Bounding an observable with 2-RDM conditions: 7 electrons in 7 orbitals of the radical cation of dimethylamine with its C1–N–C3–H8 dihedral at 60°

C₂H₇N⁺, the radical cation of dimethylamine (SMILES CNC, with its heavy atoms numbered from the left), turned about its N–C3 bond so that the dihedral C1–N–C3–H8 is 60° (from 123°). Bond lengths in Å: C1–N, N–C3 1.40; C3–H10 1.09. We keep 7 electrons in 7 atom-centred combinations of ROHF/cc-pVDZ orbitals of the doublet, and freeze the other 18. They are 1 = sp(C1→N), 2 = sp(N→C1), 3 = sp(N→C3), 4 = sp(C3→N), 5 = sp(C3→H10), 6 = s(H10), 7 = p(N).

H = Σ h_pq E_pq + ½ Σ (pq|rs)(E_pq E_rs − δ_qr E_ps), where E_pq = a_p†a_q + b_p†b_q, and a and b annihilate up and down electrons. Our bounds are for this finite model, defined by these rounded integrals, with h_pq = h_qp, (pq|rs) = (qp|rs) = (rs|pq) and all others zero. Repulsion integrals under 5 were replaced by their mean field. All energies are in millihartree.
h11 = −2636, h22 = −3942, h33 = −4095, h44 = −3247, h55 = −3061, h66 = −2344, h77 = −3478, h12 = −538, h13 = −120, h14 = −73, h15 = −13, h16 = −18, h23 = −127, h24 = −49, h25 = 73, h26 = −9, h34 = −537, h35 = 14, h36 = −42, h37 = 1, h45 = −176, h46 = −71, h56 = −402, h57 = 6
(11|11) = 781, (11|22) = 542, (11|33) = 389, (11|44) = 260, (11|55) = 216, (11|66) = 164, (11|77) = 391, (22|22) = 980, (22|33) = 741, (22|44) = 390, (22|55) = 303, (22|66) = 221, (22|77) = 661, (33|33) = 979, (33|44) = 541, (33|55) = 402, (33|66) = 273, (33|77) = 662, (44|44) = 778, (44|55) = 650, (44|66) = 377, (44|77) = 392, (55|55) = 809, (55|66) = 504, (55|77) = 320, (66|66) = 812, (66|77) = 235, (77|77) = 612
(12|12) = 17, (13|13) = 7, (23|23) = 61, (24|24) = 7, (27|27) = 68, (34|34) = 17, (37|37) = 69, (45|45) = 66, (46|46) = 6, (56|56) = 16
(11|12) = 26, (11|13) = −27, (11|14) = −6, (11|23) = 9, (11|24) = 20, (11|25) = 7, (11|35) = −11, (11|46) = 8, (11|56) = −5, (22|12) = 20, (22|13) = 6, (22|23) = 14, (22|24) = 37, (22|25) = 16, (22|26) = 5, (22|34) = −12, (22|35) = −24, (22|45) = 14, (22|46) = 12, (22|56) = −5, (33|12) = −13, (33|13) = 37, (33|23) = 13, (33|24) = 7, (33|34) = 19, (33|35) = −27, (33|45) = 29, (33|46) = 14, (33|56) = −8, (44|13) = 20, (44|14) = −5, (44|23) = 9, (44|24) = −27, (44|25) = −7, (44|34) = 26, (44|45) = 27, (44|46) = 16, (44|56) = −21, (55|13) = 16, (55|14) = −5, (55|24) = −27, (55|34) = −6, (55|35) = 11, (55|45) = 27, (55|56) = 5, (66|13) = 10, (66|23) = −5, (66|24) = −16, (66|35) = 7, (66|45) = 19, (66|46) = −20, (66|56) = 32, (77|13) = 16, (77|24) = 16, (77|35) = −17, (77|45) = 17, (77|46) = 10
(13|23) = −5, (23|24) = −5, (23|45) = −11, (24|45) = −6, (25|45) = −6, (27|37) = 33, (34|45) = 7, (35|45) = −5, (45|46) = −5, (45|56) = 6

We want two-sided bounds on A = n2, the number of electrons in sp(N→C1), in the lowest doublet. Which conditions matter for it? The variational 2-RDM (two-electron reduced density matrix) lower bound, or bootstrap, is a semidefinite program. Its unknowns are the one- and two-body moments (expectation values), and it minimizes ⟨H⟩ under conditions that the true state meets. The moments that it finds, the minimizer, need not be those of any state. They can be taken real, and averaged over spin rotations. For an open shell, averaging over rotations makes the program smaller but the bound weaker. We start with the sum rules ⟨N⟩ = 7, ⟨E_pq N⟩ = 7⟨E_pq⟩ and ⟨S²⟩ = ¾, and with ⟨O†O⟩ ≥ 0 for every O that removes two electrons (the P condition), adds two (Q) or moves one (G). To bound A, we minimize ⟨A⟩ or ⟨−A⟩ instead, with the ceiling ⟨H⟩ ≤ −16886.76, which is just above the energy of the trial state. At each step we try further conditions, going on to larger ones, up to a limit, if none gains much. We shortlist them by their results, and from that list keep the cheapest that narrows the range at least three quarters as much as the best. Tables also give the gain in the energy bound.

For orbital 1, say, α1 = a1†a1, β1 = b1†b1, α1′ = 1 − α1, n1 = E11, m1 = 2 − n1, q1 = n1 − 1, S1 is its spin, and s1 projects on single occupation. A configuration lists the number of electrons in each orbital. We compare with a trial state, here the lowest doublet eigenvector, at −16886.771. Its main configurations, with their weights rounded down, are 1111111 16.4%, 0211111 11.0%, 1120111 10.9%, 1111201 8.1%, 0220111 6.2%, 1120201 6.0%. Numbers are computed in floating point unless they are called proved. Proved bounds are rounded outwards. Unproved energies and gains can be off by 1 in their last digit, as we round them so that they add up. Working uses the printed numbers, an expectation value given without working uses the unrounded moments, and a 0 may be a small number rounded.

The trial state has ⟨A⟩ = 1.2363. Adding λA to H, made Hermitian, would change its energy by λ⟨A⟩ − ½χλ² to second order, with χ = 0.673 per hartree. So actual states with a small extra energy g can shift ⟨A⟩ by about √(2χg). P, Q and G bound the energy by −16895.352, which is g = 8.592 below the ceiling, and that suggests a range of ±0.1075. Diagonalizing H + λA for all λ shows that actual doublet states within that g shift it by −0.1083 and +0.1065 at most.

Step 1. The range is 1.1262 to 1.3407, a width of 0.2145. We always look at the end that is further from the trial state's value. Here that is the lower end, the minimizer of ⟨A⟩. We show a few of the moments, rounded, in units of 10⁻⁴. We mostly pick ones that differ a lot from the trial state's, or that A or a test below depends on.
moment | meaning | trial state | minimizer
n2 | electrons in sp(N→C1) | 12363 | 11262
q1 | excess electrons in sp(C1→N) | −2329 | −1234
q2 | excess electrons in sp(N→C1) | 2363 | 1262
S3·S4 | spin correlation of sp(N→C3) and sp(C3→N) | −4006 | −4035
S3·S7 | spin correlation of sp(N→C3) and p(N) | 269 | 436
S4·S7 | spin correlation of sp(C3→N) and p(N) | −290 | −471
E21 | an electron from sp(C1→N) to sp(N→C1) | 9526 | 9684
Against the trial state, the minimizer changes the terms of H that move no electrons by +9.14. Among the others, it saves most on moving an electron from sp(C1→N) to sp(N→C1) (−16.34).

In the first two steps we search separately for broken equations ⟨[H, E_pq]⟩ = 0, and may reserve a numbered test for one of them, even if other kinds of test promise more. To find the other numbered tests, we scan thousands of simple inequalities at the minimizer, and pick a few that it breaks, favouring short ones with a large estimated gain. For contrast, we sometimes add one that it meets.

(1) An eigenstate's energy doesn't change to first order when sp(C1→N) is rotated into sp(N→C1), so ⟨[H, E21]⟩ = 0. We write out the commutator's largest terms, with the moments as plain numbers, and add the others last.
⟨[H, E21]⟩ = ⟨−615 E21 + 404 E21n2 + 205 E21m1 + 352 E21q3 + 525.5 q2 − 525.5 q1 + 130 E21q4 + …⟩ = −615(0.9684) + 404(0.5573) + 205(0.5562) + 352(0.2545) + 525.5(0.1262) − 525.5(−0.1234) + 130(−0.2548) + (−84) ≈ −152.77, which is impossible.

(2) X = α3 + α4 + α7 − 1 takes integer values, so X(X − 1) ≥ 0.
⟨½X(X − 1)⟩ = ⟨1 − α3 − α4 − α7 + α3α4 + α3α7 + α4α7⟩ = 10000 − 6280 − 3720 − 5004 + 2 + 3286 + 1705 = −11, which is impossible. The trial state gives 4.3.

Erdahl's T2 condition is ⟨O†O + OO†⟩ ≥ 0 for any sum O of products of a creator followed by two annihilators. The three-body terms cancel.
(3) This tests the amplitude for moving an electron from sp(C1→N) to sp(C3→N) with the T2 operators u = a7†a3a4, v = b7†b1a3 and w = b7†a3b4, writing (u,v) for ⟨u†v + vu†⟩.
(u,u) = ⟨α3α4α7′ + α3′α4′α7⟩ = ⟨α7 + α3α4 − α3α7 − α4α7⟩ = 5004 + 2 − 3286 − 1705 = 15
(v,v) = ⟨β1α3β7′ + β1′α3′β7⟩ = ⟨β7 + β1α3 − β1β7 − α3β7⟩ = 5004 + 2854 − 2045 − 2996 = 2817
(w,w) = ⟨α3β4β7′ + α3′β4′β7⟩ = ⟨β7 + α3β4 − α3β7 − β4β7⟩ = 5004 + 2692 − 2996 − 1705 = 2995
(u,v) = ⟨−a4†b7†b1a7⟩ = −185
(u,w) = ⟨a4†b7†b4a7⟩ = 314
(v,w) = ⟨−b4†b1α3 + b4†b1β7⟩ = −(−31) + (−97) = −66
For O = 14u + v − w, (O,O) = 196(15) + 2817 + 2995 + 28(−185) − 28(314) − 2(−66) = −5088, which is impossible. The trial state gives 2262.

T1 is like T2, but for products of three annihilators. Braces limit O to some orbitals. Three sets in braces give the orbitals for each of O's three factors. Doublet or quartet limits O to that spin. The Brillouin conditions are ⟨[H, E_pq]⟩ = 0, which holds in any eigenstate.
A condition's cost is its number of Lagrange multipliers: one for an equation or inequality, and r(r + 1)/2 for each spin block with r rows, which makes 3724 for P, Q and G.
To search for good orbitals for a type of condition, we estimate the gains of many choices for the end that we look at, solve with up to three of the most promising, and list the best for that end. Other candidates may just take the orbitals of a numbered test. In all we solve with 15 conditions, and list 10.
condition | cost | energy gain | least ⟨A⟩ | greatest ⟨A⟩ | width
(1) alone | 1 | 0.000 | 1.2080 | 1.2591 | 0.0511
(2) alone | 1 | 0.097 | 1.1270 | 1.3404 | 0.2134
(3) with any coefficients | 6 | 0.784 | 1.1306 | 1.3355 | 0.2049
T2 on {7}†{3}{1,4} | 13 | 0.999 | 1.1322 | 1.3342 | 0.2020
Brillouin conditions | 21 | 0.000 | 1.2148 | 1.2470 | 0.0322
(2) for every choice of orbitals | 35 | 0.097 | 1.1270 | 1.3404 | 0.2134
quartet T2 on {3,4,7} | 45 | 0.629 | 1.1303 | 1.3369 | 0.2066
T2 on {3,4}†{7}{3,4} | 46 | 1.026 | 1.1327 | 1.3340 | 0.2013
T1 on {7}{1,5}{2,3,6} | 99 | 2.233 | 1.1420 | 1.3275 | 0.1855
quartet T2 on {3,4,7}†{3,4}{1,4,7} | 120 | 0.937 | 1.1322 | 1.3348 | 0.2026
The Brillouin conditions close 0% of the energy gap, but 85% of the range. We keep (1) alone.

Step 2. We look at the lower end, the minimizer of ⟨A⟩.
moment | meaning | trial state | minimizer
n2 | electrons in sp(N→C1) | 12363 | 12080
q3 | excess electrons in sp(N→C3) | 2410 | 2980
S1·S7 | spin correlation of sp(C1→N) and p(N) | −281 | −544
S2·S7 | spin correlation of sp(N→C1) and p(N) | 262 | 557
E42 | an electron from sp(N→C1) to sp(C3→N) | 9 | 381

(4) An eigenstate's energy doesn't change to first order when sp(N→C3) is rotated into sp(C3→N), so ⟨[H, E43]⟩ = 0.
⟨[H, E43]⟩ = ⟨−527.5 q3 + 527.5 q4 + 404 E43m3 − 351 E43q2 + 203 E43n4 + 46 E43 + 248 E43q5 + …⟩ = −527.5(0.298) + 527.5(−0.2977) + 404(0.3011) − 351(0.2068) + 203(0.3007) + 46(0.9337) + 248(0.1579) + 50.58 ≈ −71.44, which is impossible.

(5) The spin of sp(C3→N) can couple to sp(N→C3) only while that holds one electron, and S3·S4 is −¾ in a singlet and ¼ in a triplet. So S3·S4 ≥ −¾ s3.
⟨¾ s3 + S3·S4⟩ = ¾(5241) + (−3919) = 11.75, so it holds. The trial state gives 27.1.

(6) This tests the amplitude for moving two electrons from sp(C1→N) and sp(N→C1) to sp(C3→H10) and s(H10) with the T1 operators u = a1a2b7, v = a5a6b7 and w = a1b2a7.
(u,u) = ⟨α1α2β7 + α1′α2′β7′⟩ = ⟨1 − α1 − α2 − β7 + α1α2 + α1β7 + α2β7⟩ = 32
(v,v) = ⟨α5α6β7 + α5′α6′β7′⟩ = ⟨1 − α5 − α6 − β7 + α5α6 + α5β7 + α6β7⟩ = 13
(w,w) = ⟨α1β2α7 + α1′β2′α7′⟩ = ⟨1 − α1 − β2 − α7 + α1β2 + α1α7 + β2α7⟩ = 2489
(u,v) = ⟨a5†a6†a2a1⟩ = 25
(u,w) = ⟨−a2†b7†b2a7⟩ = 371
(v,w) = 0
For O = 9u − 5v − w, (O,O) = 81(32) + 25(13) + 2489 − 90(25) − 18(371) + 10(0) = −3522, which is impossible. The trial state gives 1221.

We can ask that a few orbitals have a positive reduced density matrix, with only the electron numbers and spins that the other orbitals can complete. Its higher moments are new unknowns, shared with any other condition on those orbitals.
We solve with 17 conditions, and list 9.
condition | cost | energy gain | least ⟨A⟩ | greatest ⟨A⟩ | width
(6) alone | 1 | 0.303 | 1.2092 | 1.2591 | 0.0499
(4) alone | 1 | 0.000 | 1.2112 | 1.2546 | 0.0434
density matrix of {3,4} | 15 | 0.000 | 1.2080 | 1.2591 | 0.0511
Brillouin conditions | 21 | 0.000 | 1.2148 | 1.2470 | 0.0322
T1 on {7}{1,5}{2,6} | 46 | 1.037 | 1.2103 | 1.2590 | 0.0487
density matrix of {3,4,7} | 105 | 1.105 | 1.2096 | 1.2572 | 0.0476
T1 on {7}{1,4,5}{2,3,6} | 216 | 4.220 | 1.2155 | 1.2542 | 0.0387
T1 on {1,2,5,7} | 220 | 0.997 | 1.2101 | 1.2590 | 0.0489
T2 on {1,2,3,4,6}†{7}{3,4} | 265 | 1.960 | 1.2118 | 1.2564 | 0.0446
We keep the Brillouin conditions.

Step 3. We look at the lower end, the minimizer of ⟨A⟩.
moment | meaning | trial state | minimizer
n2 | electrons in sp(N→C1) | 12363 | 12148
S2·S7 | spin correlation of sp(N→C1) and p(N) | 262 | 601
S3·S4 | spin correlation of sp(N→C3) and sp(C3→N) | −4006 | −4064
S3·S7 | spin correlation of sp(N→C3) and p(N) | 269 | 424
E32 | an electron from sp(N→C1) to sp(N→C3) | 39 | 56

(7) This tests the amplitude for moving an electron from sp(C1→N) to sp(C3→N) with the T1 operators u = a3a4b7, v = a3b4a7 and w = b1a3a7.
(u,u) = ⟨α3α4β7 + α3′α4′β7′⟩ = ⟨1 − α3 − α4 − β7 + α3α4 + α3β7 + α4β7⟩ = 10
(v,v) = ⟨α3β4α7 + α3′β4′α7′⟩ = ⟨1 − α3 − β4 − α7 + α3β4 + α3α7 + β4α7⟩ = 3002
(w,w) = ⟨β1α3α7 + β1′α3′α7′⟩ = ⟨1 − β1 − α3 − α7 + β1α3 + β1α7 + α3α7⟩ = 2813
(u,v) = ⟨−a4†b7†b4a7⟩ = −308
(u,w) = ⟨a4†b7†b1a7⟩ = 191
(v,w) = ⟨b4†b1 − b4†b1α3 − b4†b1α7⟩ = −97
For O = 20u + 2v − w, (O,O) = 400(10) + 4(3002) + 2813 + 80(−308) − 40(191) − 4(−97) = −13071, which is impossible. The trial state gives 3926.

(8) This tests the spins and occupations of sp(N→C3), sp(C3→N) and p(N) with the T2 operators u = b4†a3a4 and v = b7†a3a7.
(u,u) = ⟨α3α4β4′ + α3′α4′β4⟩ = ⟨β4 + α3α4 − α3β4 − α4β4⟩ = 3786 + 5 − 2714 − 1073 = 4
(v,v) = ⟨α3α7β7′ + α3′α7′β7⟩ = ⟨β7 + α3α7 − α3β7 − α7β7⟩ = 5075 + 3285 − 3003 − 152 = 5205
(u,v) = ⟨−a4†b7†b4a7⟩ = −308
For O = 20u + v, (O,O) = 400(4) + 5205 + 40(−308) = −5515, which is impossible. The trial state gives 4583.

A triangle inequality says that the probabilities of an occupation pattern on three spin orbitals and of its opposite have a nonnegative sum.
We solve with 21 conditions, and list 10. From a long list like this one we also drop some at random, but never the best of all for that end.
condition | cost | energy gain | least ⟨A⟩ | greatest ⟨A⟩ | width
(7) alone | 1 | 0.906 | 1.2162 | 1.2464 | 0.0302
(7) with any coefficients | 6 | 0.925 | 1.2162 | 1.2464 | 0.0302
T2 on {4,7}†{3}{4,7} | 46 | 0.678 | 1.2155 | 1.2464 | 0.0309
T1 on {1,2,5,7} | 220 | 1.014 | 1.2179 | 1.2466 | 0.0287
quartet T2 on {1,2,3,4} | 300 | 0.592 | 1.2168 | 1.2464 | 0.0296
T2 on {1,2,3,4,5,6}†{7}{3,4} | 378 | 2.053 | 1.2187 | 1.2454 | 0.0267
T2 on {3,4,7} | 423 | 1.089 | 1.2165 | 1.2458 | 0.0293
all triangle inequalities | 728 | 0.106 | 1.2152 | 1.2469 | 0.0317
T1 on {1,2,3,4,7} | 875 | 2.482 | 1.2198 | 1.2451 | 0.0253
T2 on {1,2,3,4}†{7}{1,2,3,4,6} | 1030 | 3.449 | 1.2214 | 1.2447 | 0.0233
We keep T1 on {1,2,3,4,7}.

Step 4. We look at the lower end, the minimizer of ⟨A⟩.
moment | meaning | trial state | minimizer
n2 | electrons in sp(N→C1) | 12363 | 12198
S1·S7 | spin correlation of sp(C1→N) and p(N) | −281 | −599
S4·S5 | spin correlation of sp(C3→N) and sp(C3→H10) | 75 | 145
S5·S7 | spin correlation of sp(C3→H10) and p(N) | −15 | 52
E32 | an electron from sp(N→C1) to sp(N→C3) | 39 | 63

(9) Let T = S5 + S6, the spin of sp(C3→H10) and s(H10), and R = S − T. They must couple to spin ½, so T·S = ½(S² + T² − R²) is 0 if T² = 0, and otherwise has these ranges: T² = ¾, −¼ to ¾; T² = 2, −½ to 1. So T² − T·S ≥ 0.
⟨T·R⟩ = ⟨S1·S5 + S2·S5 + S3·S5 + S4·S5 + S5·S7 + S1·S6 + S2·S6 + S3·S6 + S4·S6 + S6·S7⟩ = 2 + (−38) + (−143) + 145 + 52 + (−41) + 26 + 143 + (−158) + 40 = 28
With T·S = T² + T·R, ⟨T² − T·S⟩ = ⟨−T·R⟩ = −28, which is impossible. The trial state gives 79.

(10) This tests the amplitude for moving an electron from sp(C1→N) to sp(C3→H10) with the T1 operators u = a5a6b7 and v = a1a6b7.
(u,u) = ⟨α5α6β7 + α5′α6′β7′⟩ = ⟨1 − α5 − α6 − β7 + α5α6 + α5β7 + α6β7⟩ = −13, which is already impossible
(v,v) = ⟨α1α6β7 + α1′α6′β7′⟩ = ⟨1 − α1 − α6 − β7 + α1α6 + α1β7 + α6β7⟩ = 2708
(u,v) = ⟨−a5†a1 + a5†a1α6 + a5†a1β7⟩ = −222
For O = 12u + v, (O,O) = 144(−13) + 2708 + 24(−222) = −4492, which is impossible. The trial state gives 511.

T2′ extends T2 by letting each of its two squares add its own single annihilators, on any of the same orbitals, to O.
We solve with 23 conditions, and list 10.
condition | cost | energy gain | least ⟨A⟩ | greatest ⟨A⟩ | width
(9) alone | 1 | 0.000 | 1.2199 | 1.2451 | 0.0252
(10) alone | 1 | 0.273 | 1.2205 | 1.2450 | 0.0245
T1 on {6}{7}{1,5} | 13 | 0.352 | 1.2207 | 1.2450 | 0.0243
(9) for every choice of orbitals | 21 | 0.000 | 1.2199 | 1.2451 | 0.0252
density matrices of {2,5,6}, {3,4,5}, {3,4,7} and {5,6,7} | 420 | 0.595 | 1.2214 | 1.2447 | 0.0233
T1 on {1,5}{1,2,7}{2,3,6} | 587 | 1.880 | 1.2240 | 1.2445 | 0.0205
quartet T1 | 630 | 0.798 | 1.2209 | 1.2446 | 0.0237
T1 on {1,2,5,6,7} | 875 | 1.521 | 1.2234 | 1.2447 | 0.0213
T2′ on {1,2,3,6}†{7}{1,2,3,5} | 1126 | 1.628 | 1.2225 | 1.2445 | 0.0220
T1 on {2,6}{1,4,5}{1,2,3,5,6,7} | 1609 | 2.591 | 1.2255 | 1.2439 | 0.0184
We keep T1 on {2,6}{1,4,5}{1,2,3,5,6,7}.

Step 5. We look at the lower end, the minimizer of ⟨A⟩.
moment | meaning | trial state | minimizer
n2 | electrons in sp(N→C1) | 12363 | 12255
S1·S7 | spin correlation of sp(C1→N) and p(N) | −281 | −403
S2·S7 | spin correlation of sp(N→C1) and p(N) | 262 | 366
S4·S7 | spin correlation of sp(C3→N) and p(N) | −290 | −366
E32 | an electron from sp(N→C1) to sp(N→C3) | 39 | 74

(11) This tests the spins and occupations of sp(N→C3), sp(C3→N) and p(N) with the T2 operators u = b4†a4a7 and v = b3†a3a7.
(u,u) = ⟨α4β4′α7 + α4′β4α7′⟩ = ⟨β4 − α4β4 + α4α7 − β4α7⟩ = 3796 − 1105 + 1790 − 2034 = 2447
(v,v) = ⟨α3β3′α7 + α3′β3α7′⟩ = ⟨β3 − α3β3 + α3α7 − β3α7⟩ = 6216 − 3527 + 3232 − 3012 = 2909
(u,v) = ⟨−a3†b4†b3a4⟩ = −2673
For O = 12u + 11v, (O,O) = 144(2447) + 121(2909) + 264(−2673) = −1315, which is impossible. The trial state gives 1313.

We solve with 26 conditions, and list 10.
condition | cost | energy gain | least ⟨A⟩ | greatest ⟨A⟩ | width
T2 on {3,4}†{7}{3,4} | 46 | 0.138 | 1.2257 | 1.2437 | 0.0180
density matrix of {3,4,7} | 105 | 0.139 | 1.2257 | 1.2437 | 0.0180
quartet T1 | 630 | 0.215 | 1.2259 | 1.2438 | 0.0179
all triangle inequalities | 728 | 0.001 | 1.2255 | 1.2439 | 0.0184
density matrices of {1,3,4,7} and {2,3,4,7} | 1886 | 0.502 | 1.2270 | 1.2433 | 0.0163
T2 on {1,2,4,5}†{6,7}{1,2,5,6} | 2236 | 0.101 | 1.2259 | 1.2437 | 0.0178
T1 on {1,2,3,4,5,6} | 2695 | 1.345 | 1.2285 | 1.2423 | 0.0138
T2′ on {2,3,4,7} | 2928 | 0.190 | 1.2261 | 1.2436 | 0.0175
all of T1 | 6958 | 1.721 | 1.2294 | 1.2418 | 0.0124
T2′ on {1,3,4,6}†{1,2,3,4,6}{1,2,4,5,6} | 12856 | 1.171 | 1.2285 | 1.2421 | 0.0136
We keep T1 on {1,2,3,4,5,6}.

Step 6. We look at the lower end, the minimizer of ⟨A⟩.
moment | meaning | trial state | minimizer
n2 | electrons in sp(N→C1) | 12363 | 12285
S1·S2 | spin correlation of sp(C1→N) and sp(N→C1) | −3991 | −4142
S5·S7 | spin correlation of sp(C3→H10) and p(N) | −15 | 37
S6·S7 | spin correlation of s(H10) and p(N) | 13 | −36
E32 | an electron from sp(N→C1) to sp(N→C3) | 39 | 64

(12) This tests the amplitude for moving an electron from sp(C1→N) to sp(C3→H10) with the T1 operators u = a3a4a7, v = a1a2a7 and w = a2a5a7.
(u,u) = ⟨α3α4α7 + α3′α4′α7′⟩ = ⟨1 − α3 − α4 − α7 + α3α4 + α3α7 + α4α7⟩ = 1
(v,v) = ⟨α1α2α7 + α1′α2′α7′⟩ = ⟨1 − α1 − α2 − α7 + α1α2 + α1α7 + α2α7⟩ = 25
(w,w) = ⟨α2α5α7 + α2′α5′α7′⟩ = ⟨1 − α2 − α5 − α7 + α2α5 + α2α7 + α5α7⟩ = 2662
(u,v) = ⟨a3†a4†a2a1⟩ = 2
(u,w) = ⟨a2†a5†a4a3⟩ = 0
(v,w) = ⟨a5†a1 − a5†a1α2 − a5†a1α7⟩ = −252
For O = 12u − 11v − w, (O,O) = 144(1) + 121(25) + 2662 − 264(2) − 24(0) + 22(−252) = −241, which is impossible. The trial state gives 674.

We solve with 17 conditions, and list 10.
condition | cost | energy gain | least ⟨A⟩ | greatest ⟨A⟩ | width
(12) alone | 1 | 0.048 | 1.2285 | 1.2422 | 0.0137
density matrices of {1,5,6}, {3,4,7} and {5,6,7} | 315 | 0.076 | 1.2288 | 1.2422 | 0.0134
quartet T1 | 630 | 0.125 | 1.2288 | 1.2422 | 0.0134
T1 on {1,2,3,5,7} | 875 | 0.043 | 1.2286 | 1.2421 | 0.0135
density matrices of {1,3,4,7} and {2,3,4,7} | 1886 | 0.324 | 1.2297 | 1.2419 | 0.0122
T1 on {1,2,3,4,5,7} | 2695 | 0.180 | 1.2289 | 1.2420 | 0.0131
T2′ on {1,2,3,4,6,7}†{3,7}{1,4,7} | 3546 | 0.172 | 1.2291 | 1.2421 | 0.0130
all of T1 | 6958 | 0.376 | 1.2294 | 1.2418 | 0.0124
T2 on {1,2,3,4,6}†{3,5,7}{1,2,4,7} | 8210 | 0.422 | 1.2293 | 1.2414 | 0.0121
T2′ on {1,2,3,4,7}†{1,3,7}{2,4,6,7} | 9668 | 0.741 | 1.2303 | 1.2407 | 0.0104
We keep T2′ on {1,2,3,4,7}†{1,3,7}{2,4,6,7}.

For comparison, we add whole conditions to P, Q and G in place of ours.
condition | cost | energy gap | width | width with the Brillouin conditions too
all of T1 | 6958 | 1.787 | 0.0984 | 0.0123
all of T2′ | 74781 | 0.081 | 0.0222 | 0.0024

For the member of the multiplet with Sz = S, which S₊ annihilates, instead of the average over rotations, P, Q and G alone would cost 10675 and leave an energy gap of 3.367.

For the conditions that we kept, the Lagrange multipliers write A and −A as constants plus terms with nonnegative expectation values (sum-of-squares certificates, too long to print). Rounding them and the trial state, checking in exact arithmetic and rounding the result outwards proves 1.2303 ≤ ⟨A⟩ ≤ 1.2408.